Ranking seven arrangements of BeHeH⁵⁺ at R = 1 bohr

Two electrons move in the continuum around fixed charges Z = 4, 2 and 1. In atomic units Ĥ is the sum of h = −∇²/2 − ΣZ/r for each electron and the Coulomb energies among the electrons and among the centres. With R = 1, the shapes are:
(a) He, Be and H lie on a line in that order, with spacing R (C∞v)
(b) Be, H and He lie on a line in that order, with spacing R (C∞v)
(c) Be, He and H lie on a line in that order, with spacing R (C∞v)
(d) H, He and Be lie on a line in that order, with spacings R and 3R/2 (C∞v)
(e) H, Be and He lie on a line in that order, with spacings R and 3R/2 (C∞v)
(f) He, H and Be lie on a line in that order, with spacings R and 3R/2 (C∞v)
(g) He, Be and H lie on a line in that order, with spacings R and 3R/2 (C∞v)
How are their lowest singlets and triplets ordered?

Bounds are rounded outwards (lower ones down, upper ones up). Widths come from the printed bounds.

Each shape's own Coulomb energy, and certified bounds on its lowest one-electron levels, are:

shape | centres' energy | lower bounds on the levels of h
(a) | 4/1 + 8/1 + 2/2 = 13 | 1σ −11.025, 2σ −5.995, 3σ −4.406
(b) | 2/1 + 4/1 + 8/2 = 10 | 1σ −10.027, 2σ −5.471, 3σ −3.984
(c) | 2/1 + 8/1 + 4/2 = 12 | 1σ −10.566, 2σ −6.303, 1π −4.141
(d) | 2/1 + 8/1.5 + 4/2.5 ≈ 8.933 | 1σ −9.755, 2σ −5.586, 1π −3.655
(e) | 4/1 + 8/1.5 + 2/2.5 ≈ 10.133 | 1σ −10.341, 2σ −5.206, 3σ −4.224
(f) | 2/1 + 4/1.5 + 8/2.5 ≈ 7.867 | 1σ −9.474, 2σ −4.928, 3σ −3.825
(g) | 8/1 + 4/1.5 + 2/2.5 ≈ 11.467 | 1σ −10.704, 2σ −5.833, 1π −4.144

The electrons' repulsion is positive, so filling those levels gives a lower bound, called bare. Bazley's bound restores part of the repulsion, by the Cauchy–Schwarz inequality 1/r₁₂ ≥ (Q r₁₂ Q)⁻¹ on a set Q of orbital pairs. Correlated Gaussians give the upper bound. If that lies below Bazley's bound ρ on the next level of the same symmetry (or a later one, if several are treated together), their residual, weighted by the inverse kinetic energy, gives a third lower bound (Temple and Lehmann). The lowest singlet has no node and so is totally symmetric, while for other spins the lower bounds are taken over every symmetry and Gaussians are tried in the likeliest. The leading configurations' weights are uncertified. Energies below include the centres' own, unrounded. Each enclosure's width is divided by the difference between the table's highest and lowest upper bounds, and braces group overlapping enclosures.

singlet | lowest found | bare | Bazley | best enclosure | width
(a) | ¹Σ⁺ (1σ)² 98% | −9.050 | −6.927 | [−6.7242575, −6.7242401] | 0.00086%
(b) | ¹Σ⁺ (1σ)² 98% | −10.054 | −7.946 | [−7.7230358, −7.7229746] | 0.0030%
(c) | ¹Σ⁺ (1σ)² 97% | −9.132 | −7.055 | [−6.8502863, −6.8502698] | 0.00082%
(d) | ¹Σ⁺ (1σ)² 97% | −10.577 | −8.458 | [−8.2307795, −8.2307349] | 0.0022%
(e) | ¹Σ⁺ (1σ)² 98% | −10.549 | −8.386 | [−8.19813820, −8.19812876] | 0.00047%
(f) | ¹Σ⁺ (1σ)² 98% | −11.082 | −8.961 | [−8.7410041, −8.7409794] | 0.0012%
(g) | ¹Σ⁺ (1σ)² 98% | −9.942 | −7.835 | [−7.6235723, −7.6235589] | 0.00066%

So (f) < (d) < (e) < (b) < (g) < (c) < (a), with (f) the lowest of these by at least 0.5101999. Of 21 comparisons with the upper bounds, the bare bounds settle 0, Bazley's 18 and the best 21. Without the centres' energy the order is (a) < (g) < (c) < (e) < (b) < (d) < (f).

triplet | lowest found | bare | Bazley | best enclosure | width
(a) | ³Σ⁺ 1σ 2σ 99% | −4.020 | −3.041 | [−3.023690, −3.023490] | 0.0067%
(b) | ³Σ⁺ 1σ 2σ 97% | −5.498 | −4.810 | [−4.796624, −4.796500] | 0.0042%
(c) | ³Σ⁺ 1σ 2σ 99% | −4.869 | −3.947 | [−3.9254818, −3.9253900] | 0.0031%
(d) | ³Σ⁺ 1σ 2σ 99% | −6.408 | −5.723 | [−5.7033272, −5.7032720] | 0.0018%
(e) | ³Σ⁺ 1σ 2σ 98% | −5.414 | −4.649 | [−4.638825, −4.638654] | 0.0057%
(f) | ³Σ⁺ 1σ 2σ 97% | −6.536 | −6.016 | [−6.0106795, −6.0105879] | 0.0031%
(g) | ³Σ⁺ 1σ 2σ 99% | −5.071 | −4.110 | [−4.0805292, −4.0804326] | 0.0032%

So (f) < (d) < (b) < (e) < (g) < (c) < (a), with (f) the lowest of these by at least 0.3072607. Of 21 comparisons with the upper bounds, the bare bounds settle 13, Bazley's 21 and the best 21. Without the centres' energy the order is (a) < (c) < (g) < (b) < (e) < (d) < (f).